Density-matrix conditions for biphenylene in the Hubbard model

The molecule is C₁₂H₈, with the SMILES C1=CC=C2C(=C1)C1=CC=CC=C21. Its 12 carbons, numbered in that order, have one π orbital each, and the 14 bonds are 1–2–3–4–5–6, 7–8–9–10–11–12, 1–6, 4–12, 5–7 and 7–12. The Hamiltonian is H = −t Σ hᵢⱼ + U Σ nᵢ↑nᵢ↓, where hᵢⱼ = Σσ (c†ᵢσ cⱼσ + h.c.) hops along a bond. Here t = 1 and U = 3, so energies are in units of t.

We bound E₀, the lowest energy of this finite lattice model with 12 π electrons and any spin, by minimizing ⟨H⟩ under conditions that every two-electron density matrix obeys. The dual solutions are verified in interval arithmetic.

Bounds are rounded outwards (lower ones down, upper ones up, after a tiny safety margin that can shift even round values). Gaps, gains and their percentages come from the printed numbers.

The Hückel levels are ±2.532, ±1.802, ±1.347, ±1.247, ±0.879 and ±0.445, so 12 free electrons close a shell below a gap of 0.890. The best determinant found, which breaks spin symmetry with |n↑ − n↓| up to 0.59, gives E₀ ≤ −8.007 and a Lanczos vector of spin 0 over 853,776 determinants gives E₀ ≤ −9.335, a correlation energy of 1.328.

Averaged over spin rotations and the four permutations of the atoms that preserve H, the one- and two-electron density matrices have 1428 distinct entries, which fix ⟨H⟩ and are tied by ⟨Σnᵢ⟩ = 12 and ⟨c†c(Σnᵢ − 12)⟩ = 0. Condition D asks for ⟨A†A⟩ ≥ 0 for every combination A of products cc, which gives blocks of 78 singlet and 66 triplet pairs. Alone, it lets all 66 electron pairs take the ground state of two electrons with the one-body terms divided by 11. That energy is at least −0.4165 for a singlet and −0.3941 for a triplet, so E₀ ≥ 66×(−0.4165) = −27.4890. This puts 10.67 electrons in one orbital.

Q does the same for c†c†, and G for c†c less a constant, with 144 charge and 144 spin operators. T1 and T2 ask for ⟨A†A + AA†⟩ ≥ 0 with A made of ccc or of c†cc, in which three-electron terms cancel. Here their terms lie on at most two atoms or on one of the 20 connected triples. Symmetry splits the blocks further.

conditions | largest block | seconds | E₀ ≥ | gap/correlation energy
DQ | 24 | 4.1 | −12.337 | 226%
DG | 36 | 15 | −9.812 | 36%
DQG | 36 | 16 | −9.733 | 30%
DQG + T1 | 43 | 19 | −9.632 | 22%
DQG + T2 terms within a bond | 36 | 16 | −9.733 | 30%
DQG + T2 terms on any two atoms | 102 | 21 | −9.614 | 21%
DQG + T1 + T2 | 132 | 36 | −9.502 | 13%

The optima found violate the missing conditions by these lowest eigenvalues, for A with a unit vector of coefficients over distinct products of spin orbitals.

optimum | Q (singlet, triplet) | G (charge, spin) | T1 (spin ½, 3/2) | T2 (spin ½, 3/2)
D | −4.6, −4.6 | −10, −53 | −4.2, −2.9 | −25, −24
DQ | imposed | −0.69, −0.68 | −0.12, −0.046 | −0.67, −0.52
DG | −0.073, −0.017 | imposed | −0.025, ≥ 0 | −0.034, −0.017
DQG | imposed | imposed | −0.010, ≥ 0 | −0.020, −0.018
DQG + T1 | imposed | imposed | imposed | −0.015, −0.019

A most violated T2 operator at the DQG optimum has 27%, 67% and 6% of its weight on one, two and three atoms. Of the 0.231 that T1 and T2 gain together, T1 alone brings 44% and T2 within bonds 0%. Taking one block out of DQG lowers its unrounded bound by 0.379 for G's spin block, 0.214 for G's charge block, 0.056 for D's singlets, 0.056 for Q's singlets, 0.002 for D's triplets and 0.002 for Q's triplets. Some of the uncertified optimal moments compare with the symmetry-averaged trial state's as follows.

moment | DQ | DQG | all five | trial state
⟨n₁↑n₁↓⟩ | 0.067 | 0.128 | 0.137 | 0.143
⟨n₃↑n₃↓⟩ | 0.068 | 0.129 | 0.137 | 0.145
⟨n₄↑n₄↓⟩ | 0.069 | 0.131 | 0.143 | 0.152
⟨h₁₂⟩ | 1.250 | 1.173 | 1.185 | 1.211
⟨h₁₆⟩ | 1.102 | 1.091 | 1.091 | 1.093
⟨h₃₄⟩ | 1.243 | 1.153 | 1.175 | 1.207
⟨h₄₅⟩ | 1.014 | 0.930 | 0.934 | 0.971
⟨h₄,₁₂⟩ | 0.441 | 0.599 | 0.597 | 0.523
⟨S₁·S₂⟩ | −0.750 | −0.318 | −0.311 | −0.309
⟨S₁·S₆⟩ | −0.601 | −0.277 | −0.263 | −0.251
⟨S₃·S₄⟩ | −0.735 | −0.298 | −0.297 | −0.300
⟨S₄·S₅⟩ | −0.506 | −0.194 | −0.198 | −0.203
natural occupation 5 | 1.895 | 1.811 | 1.807 | 1.836
natural occupation 6 | 1.893 | 1.699 | 1.689 | 1.762
natural occupation 7 | 0.107 | 0.301 | 0.310 | 0.238
natural occupation 8 | 0.105 | 0.189 | 0.194 | 0.164

As U varies, the first three rungs give these lower bounds.

U | best determinant | trial spin | E₀ ≤ | DQ | DG | DQG | last gap/correlation energy
−4 | −30.370 | 0 | −31.782 | −264.001 | −32.484 | −32.370 | 42%
1 | −13.505 | 0 | −13.703 | −14.492 | −13.767 | −13.752 | 25%
2 | −10.505 | 0 | −11.307 | −13.258 | −11.550 | −11.501 | 24%
4 | −6.370 | 0 | −7.782 | −11.596 | −8.467 | −8.371 | 42%
8 | −3.410 | 0 | −4.430 | −9.573 | −5.359 | −5.269 | 82%
16 | −1.738 | 0 | −2.314 | −7.372 | −3.035 | −2.983 | 116%